TM gap above band 1 of a hexagonal photonic crystal of round rods, with plane group p6mm

Light in the plane of an infinite crystal obeys −∇²E = (2πν)² εE, for the field perpendicular to the plane, where ν is 1 over the vacuum wavelength. The cell is spanned by two unit vectors 120° apart. With centres in fractional coordinates, ε = 6 in a disc of radius 0.27 centred at (0, 0); and ε = 1 elsewhere. Bound max ν₁(k) and min ν₂(k) over the Brillouin zone.

Bounds, including that on |k|, are rounded outwards (lower ones down, upper ones up). So are the percentages that bound gap/midgap, which come from the printed bounds on ν.

Wave vectors are listed in the reciprocal basis, so exp(2πi G·r) is periodic for integers G = (h, j), and |G|² = (4/3)[h² + hj + j²]. The discs fill f = π×0.27²/(√3/2) ≈ 0.26445 of the cell. So ε has mean 2.322 and Fourier coefficients 5 × f F S, where F = 2J₁(x)/x at x = 2π|G| × radius, and S is the mean of exp(−2πi G·r) over the centres. These are the first few, with each entry calculated from unrounded values:

G | G² | x | F | S | coefficient
(1, 0) | 4/3 | 1.96 | 0.591 | 1 | 0.782
(1, 1) | 4 | 3.39 | 0.107 | 1 | 0.142
(2, 0) | 16/3 | 3.92 | −0.017 | 1 | −0.023
(2, 1) | 28/3 | 5.18 | −0.132 | 1 | −0.175
(3, 0) | 12 | 5.88 | −0.102 | 1 | −0.135
(2, 2) | 16 | 6.79 | −0.020 | 1 | −0.027
(3, 1) | 52/3 | 7.06 | 0.004 | 1 | 0.005

Write [g] for a function's matrix in the kept plane waves. Ritz's method, with [ε], gives upper bounds. By Cauchy–Schwarz, multiplication by a positive g is at least the operator that is [1/g]⁻¹ on those waves and 0 on the rest. Apply that to g = c − ε, with a constant c > 6. The omitted waves then decouple and see ε = c. So replacing [ε] by c − [1/g]⁻¹ gives lower bounds, so long as each omitted wave has |k + G|² ≥ cν².

For example, at k = (1/2, 0) keep the two waves with |k + G|² = 1/3, the next having 1. The better standing wave puts 0.2645 + 0.1563 of its square in the discs, so its Ritz value is ν² ≈ (1/3)/(0.4208×6 + 0.5792×1), and ν₁ ≤ 0.328. For ν = 0.292, c ≈ 11.73, and the replacement's larger eigenvalue is c − 1/(0.4208×0.17452 + 0.5792×0.093197) ≈ 3.882, at most |k|²/ν² ≈ 3.909. So ν₁ ≥ 0.292 there.

Symmetry and time reversal leave 1/12 of the zone, a triangle with corners Γ = (0, 0), M = (1/2, 0) and K = (1/3, 1/3). There |k| ≤ 0.667, so c = (least omitted |G| − 0.667)²/0.65², rounded down, serves up to ν = 0.65. Where a coarse search puts the edges:

waves | next G² | c | ν₁ at K | ν₂ at M | time
13 | 16/3 | 6.38 | [0.299, 0.328] | [0.367, 0.447] | 7 ms
43 | 52/3 | 28.9 | [0.3252, 0.3266] | [0.4371, 0.4402] | 10 ms
121 | 48 | 92.7 | [0.32627, 0.32650] | [0.43935, 0.43985] | 32 ms
349 | 388/3 | 271 | [0.326437, 0.326481] | [0.439695, 0.439792] | 0.3 s

With 349 waves, the symmetry points and corners have:

k | vacuum ν² | ν₁ | ν₂
Γ | 0, 4/3 (×6) | [0.000, 0.001] | [0.612, 0.613]
M | 1/3 (×2) | [0.306, 0.307] | [0.439, 0.440]
K | 4/9 (×3) | [0.326, 0.327] | [0.494, 0.495]

The quadratic form is convex in k. So on a triangle, the top Ritz value in the centre's lowest state is greatest at a corner, and bounds ν₁ from above. Five triangles give ν₁ ≤ 0.3540:

corners | its ν there
Γ, (1/4, 0), (1/6, 1/6) | 0.0207, 0.1862, 0.2148
(1/6, 1/6), (1/3, 1/12), (1/4, 1/4) | 0.2162, 0.2698, 0.3005
(1/4, 0), M, (1/6, 1/6) | 0.1903, 0.3469, 0.2138
(1/4, 1/4), (1/3, 1/12), K | 0.2972, 0.2806, 0.3540
(1/3, 1/12), M, K | 0.2883, 0.3140, 0.3486

For ν₂, take the lower-bound form, replace it by its tangent in k at the centre, and add a large penalty, of rank one, on its own lowest state there. The least eigenvalue is then at most ν₂², and concave in k, so it's least at a corner. Five triangles give ν₂ ≥ 0.4074:

corners | its ν there
Γ, (1/4, 0), (1/6, 1/6) | 0.6043, 0.5245, 0.5111
(1/6, 1/6), M, K | 0.4896, 0.4074, 0.4557
(1/4, 0), (1/3, 1/12), (1/6, 1/6) | 0.5254, 0.4690, 0.5159
(1/4, 0), (3/8, 0), (1/3, 1/12) | 0.5240, 0.4710, 0.4717
(3/8, 0), M, (1/3, 1/12) | 0.4699, 0.4217, 0.4710

Now bisect the worst cell repeatedly, each half keeping its parent's bound if that is better.

triangles | max ν₁ ≤ | min ν₂ ≥ | gap/midgap ≥ | time
1 + 1 | 0.3955 | 0.3859 | not proved | 0.1 s
5 + 5 | 0.3540 | 0.4074 | 14.0% | 0.6 s
20 + 20 | 0.3269 | 0.4394 | 29.3% | 2.4 s
80 + 80 | 0.3265 | 0.4396 | 29.5% | 10 s

So 0.3265 < ν < 0.4396 has no TM mode. Conversely ν₁ ≥ 0.326437 at K and ν₂ ≤ 0.439792 at M, which encloses both edges and limits the ratio to 29.6%. Before rounding, the cutoff's uncertainty in those two levels makes up nearly all of the enclosures' combined width. Those two Ritz states hold 93% and 59% of their electric energy where ε = 6.

TE modes fill this gap: band 1 runs from 0 at Γ to above 0.496 at K.

With 151 waves and other sizes:

radius | max ν₁ | min ν₂
0.225 | [0.353, 0.355] | [0.491, 0.492]
0.255 | [0.334, 0.335] | [0.456, 0.458]
0.285 | [0.318, 0.320] | [0.422, 0.423]
0.315 | [0.306, 0.307] | [0.390, 0.392]

Raising ε anywhere lowers every frequency, so 0.355 < ν < 0.39 stays free of TM modes even if each radius errs independently by up to 0.045.